Rydberg blockade on an 11-site patch of the triangular lattice, at detuning Δ = 2

11 atoms sit on a triangular grid of spacing 1 (dots are empty):
 .   1   .   .
   2   .   3
 4   5   6   .
   7   8   9
 .   .  10  11
A radius of 1.3 blockades 17 pairs: 1–2, 2–4, 2–5, 3–6, 4–5, 4–7, 5–6, 5–7, 5–8, 6–8, 6–9, 7–8, 8–9, 8–10, 9–10, 9–11, 10–11. No such pair may be doubly excited. In units of half the Rabi frequency, H = −Σ σˣᵢ − Δk on the allowed configurations, where k counts excited atoms and Δ = 2. Bound the lowest energy E₀.

Bounds, including those on Hψ/ψ, ⟨k⟩ and the cliques' levels, are rounded outwards (lower ones down, upper ones up). Widths come from the printed bounds.

Keeping the blockade only inside the cliques {1,2}, {3}, {4,5,7}, {6,8,9}, {10,11} enlarges the space, which can only lower the energy. Each clique is then a superatom whose drive grows as √size, with lowest level −(2 + √(4 + 4×3))/2 = −3, −(2 + √(4 + 4×2))/2 > −2.733 and −(2 + √(4 + 4×1))/2 > −2.415, so E₀ ≥ −2×3 − 2×2.733 − 2.415 = −13.881.

Off-diagonal elements are ≤ 0, so E₀ ≥ min Hψ/ψ for any ψ > 0 (Barta). The N(k) configurations with k excitations leave at most F(k) atoms free to be excited. Take ψ = 1.21ᵏ. Then Hψ/ψ (last column) is lowest for an excited set that leaves the most free:
k | N | such a set | its free atoms | F | −k/1.21 − 2k − 1.21F ≥
0 | 1 | {} | {1…11} | 11 | −13.31
1 | 11 | {1} | {3…11} | 9 | −13.72
2 | 38 | {1,3} | {4,5,7…11} | 7 | −14.13
3 | 50 | {1,3,4} | {8,9,10,11} | 4 | −13.32
4 | 23 | {1,3,4,8} | {11} | 1 | −12.52
5 | 1 | {1,3,4,8,11} | {} | 0 | −14.14
So this ψ gives E₀ ≥ −14.14. From above, ψ = 1.6ᵏ weights the rows by N×2.56ᵏ ≈ 1, 28.2, 249, 839, 988, 110. The unrounded weights give ⟨k⟩ ≥ 3.406, so E₀ ≤ −(2 + 2/1.6)⟨k⟩ ≤ −11.06.

Now let ψ be any function of k. Barta gives E₀ ≥ −13.21 if every ratio r(k) = ψ(k+1)/ψ(k) has F(k)r(k) ≤ 13.21 − 2k − k/r(k−1). Rounding each down:
  r(0) = 13.21/11 → 1.2
  r(1) = (13.21 − 2 − 1/1.2)/9 → 1.152
  r(2) = (13.21 − 4 − 2/1.152)/7 → 1.067
  r(3) = (13.21 − 6 − 3/1.067)/4 → 1.099
  r(4) = (13.21 − 8 − 4/1.099)/1 → 1.57
and finally 13.21 − 10 − 5/1.57 ≈ 0.025 ≥ 0. This is a tridiagonal eigenproblem with squared off-diagonals (k+1)F(k) = 11, 18, 21, 16, 5. Rayleigh's upper bound replaces F(k) by its mean (k+1)N(k+1)/N(k), giving 11, 2²×38/11 ≈ 13.8, 3²×50/38 ≈ 11.8, 4²×23/50 ≈ 7.36, 5²×1/23 ≈ 1.09.

Or each excited atom brings its own factor:
atoms | neighbours | factor | true occupation ≈
1 | 1: {2} | 1.77 | 0.84
3 | 3: {6} | 1.77 | 0.84
11 | 11: {9,10} | 1.69 | 0.83
2 | 2: {1,4,5} | 0.81 | 0.005
4 | 4: {2,5,7} | 1.69 | 0.81
7 | 7: {4,5,8} | 0.81 | 0.01
10 | 10: {8,9,11} | 0.81 | 0.01
6 | 6: {3,5,8,9} | 0.81 | 0.01
9 | 9: {6,8,10,11} | 0.53 | 0.01
5 | 5: {2,4,6,7,8} | 0.53 | 0.01
8 | 8: {5,6,7,9,10} | 1.69 | 0.79
Of the 124 configurations, none is worse than the first of these three:
  {2,6,7,10} excited, none free: −8 − 4/0.81 ≥ −12.939
  {2,3,7,9} excited, none free: −8 − 2/0.81 − 1/1.77 − 1/0.53 ≥ −12.921
  none excited, all free: −2×1.77 − 4×0.81 − 3×1.69 − 2×0.53 ≥ −12.910
So E₀ ≥ −12.939, against −14.14 with one factor.

Barta's and Rayleigh's bounds, each optimized separately, with parameters counted after symmetry and widths relative to the 2.1338 that driving provably gains below −10:
  ψ(k), from the two tridiagonal eigenvalues (5 parameters): [−13.2038, −11.2403], 92%
  a factor per excited atom (11 parameters): [−12.9106, −12.1255], 37%
  × a function of k (15 parameters): [−12.4794, −12.1276], 16%
  × a factor per free atom (23 parameters): [−12.1906, −12.1331], 2.7%
  × pair factors at distance 2 in the blockade graph (36 parameters, 0.1 s): [−12.1738, −12.1332], 1.9%
  eigenvector (all 124 configurations): [−12.1339, −12.1338]

Eigenvectors also give E₀ ≥ −11.1183 at Δ = 1.75 and −13.192 at 2.25. By concavity in Δ, the ground state's ⟨k⟩ lies between 4(12.1338 − 11.1183) = 4.062 and 4(13.192 − 12.1338) = 4.2328. So a measurement finds the one maximum independent set with probability ≥ ⟨k⟩ − 4 ≥ 0.062 (numerically 0.41).